Width of the second band of the optical superlattice cos 6x + 1.5 cos 8x

An atom on the infinite line has H = −d²/dx² + V with V = cos 6x + 1.5 cos 8x, of period π, in recoil units. Bound the width of band 2, counting the lowest as 1.

Bounds are rounded outwards (lower ones down, upper ones up). Percentages, and bounds on the width for this V, come from the printed numbers.

V is even, so by Floquet theory gap n lies between the levels aₙ and bₙ that grow out of cos nx and sin nx. Band 2 runs from max(a₁, b₁) to min(a₂, b₂), and bounding all four as below shows that these are b₁ and b₂. Subdividing the period proves V ≥ v = −2.29, against −2.5 from the amplitudes alone.

b₁ is the lowest level among sin x, sin 3x, sin 5x, …, where
V sin x = −0.5 sin 5x − 0.25 sin 7x + 0.75 sin 9x
V sin 3x = −0.5 sin 3x − 0.75 sin 5x + 0.5 sin 9x + 0.75 sin 11x
V sin 5x = −0.5 sin x − 0.75 sin 3x + 0.5 sin 11x + 0.75 sin 13x
Twice the mean of f(H − E)g, for f and g up to sin 5x, is the matrix

  [1 − E, 0, −0.5]
  [0, 8.5 − E, −0.75]
  [−0.5, −0.75, 25 − E]

At E = 0.99 its pivots in Gaussian elimination (exact in sign) are 0.0100, 7.51 and −1.06. As one is negative, min–max gives b₁ < 0.99. On the omitted waves H − E ≥ q² + v − E, where q ≥ 7 is the wave number. So the Schur complement is at least the matrix minus Σ uuᵀ/(q² + v − E), with u each wave's column of couplings. For the lower bound take E = 0.98:

omitted | u | denominator
sin 7x | (−0.25, 0, 0) | 49 − 2.29 − 0.98 = 45.73
sin 9x | (0.75, 0.5, 0) | 81 − 2.29 − 0.98 = 77.73
sin 11x | (0, 0.75, 0.5) | 121 − 2.29 − 0.98 = 117.73
sin 13x | (0, 0, 0.75) | 169 − 2.29 − 0.98 = 165.73

The entries that change are
(1, 1): 0.02 − 0.0625/45.73 − 0.5625/77.73 ≈ 0.011397
(1, 2): 0 − 0.375/77.73 ≈ −0.004824
(2, 2): 7.52 − 0.25/77.73 − 0.5625/117.73 ≈ 7.512006
(2, 3): −0.75 − 0.375/117.73 ≈ −0.753185
(3, 3): 24.02 − 0.25/117.73 − 0.5625/165.73 ≈ 24.014482

The pivots become 0.0114, 7.51 and 1.95. As none is negative, b₁ ≥ 0.98.

b₂ is the lowest level among sin 2x, sin 4x, sin 6x, …, where
V sin 2x = −0.5 sin 4x − 0.75 sin 6x + 0.5 sin 8x + 0.75 sin 10x
V sin 4x = −0.5 sin 2x − 0.75 sin 4x + 0.5 sin 10x + 0.75 sin 12x
V sin 6x = −0.75 sin 2x + 0.5 sin 12x + 0.75 sin 14x
Up to sin 6x the matrix is

  [4 − E, −0.5, −0.75]
  [−0.5, 15.25 − E, 0]
  [−0.75, 0, 36 − E]

At E = 3.961 its pivots are 0.0390, 4.88 and −1.33. As one is negative, b₂ < 3.961. For the lower bound take E = 3.949:

omitted | u | denominator
sin 8x | (0.5, 0, 0) | 64 − 2.29 − 3.949 = 57.761
sin 10x | (0.75, 0.5, 0) | 100 − 2.29 − 3.949 = 93.761
sin 12x | (0, 0.75, 0.5) | 144 − 2.29 − 3.949 = 137.761
sin 14x | (0, 0, 0.75) | 196 − 2.29 − 3.949 = 189.761

The entries that change are
(1, 1): 0.051 − 0.25/57.761 − 0.5625/93.761 ≈ 0.040673
(1, 2): −0.5 − 0.375/93.761 ≈ −0.504000
(2, 2): 11.301 − 0.25/93.761 − 0.5625/137.761 ≈ 11.294250
(2, 3): 0 − 0.375/137.761 ≈ −0.002722
(3, 3): 32.051 − 0.25/137.761 − 0.5625/189.761 ≈ 32.046221

The pivots become 0.0407, 5.05 and 1.10. As none is negative, b₂ ≥ 3.949.

So 2.959 ≤ b₂ − b₁ ≤ 2.981. With other numbers of waves in each sector:

waves | b₁ | b₂ | uncertainty/width | time
1 | [0.979, 1.001] | [3.945, 4.001] | 2.6% | 2 ms
2 | [0.979, 1.001] | [3.948, 3.978] | 1.8% | 2 ms
3 | [0.9809, 0.9896] | [3.949, 3.961] | 0.70% | 2 ms
4 | [0.9809, 0.9883] | [3.9497, 3.9562] | 0.47% | 2 ms
5 | [0.9812017, 0.9812054] | [3.949937, 3.949954] | 0.00070% | 2 ms

The width therefore lies in [2.9687316, 2.9687523], about 99% of the free value 4 − 1.

A band's Wannier function is centred on x = 0 if its two edges have the same parity, and on π/2 otherwise (Kohn, Zak). Certified with up to 24 waves, and rounded outwards:

band | bottom | top | centre
1 | a₀ ≥ −0.0316 | a₁ ≤ 0.9501 | 0
2 | b₁ ≥ 0.9812 | b₂ ≤ 3.9500 | 0
3 | a₂ ≥ 3.9533 | b₃ ≤ 8.4574 | π/2
4 | a₃ ≥ 9.4556 | b₄ ≤ 15.2652 | π/2

Changing one amplitude:

amplitude of cos 8x | width of band 2
−1.5 | [2.96, 2.97]
0 | [2.99, 3.00]
0.75 | [2.98, 2.99]
1.5 | [2.96, 2.97]
3 | [2.93, 2.94]
4.5 | [2.89, 2.90]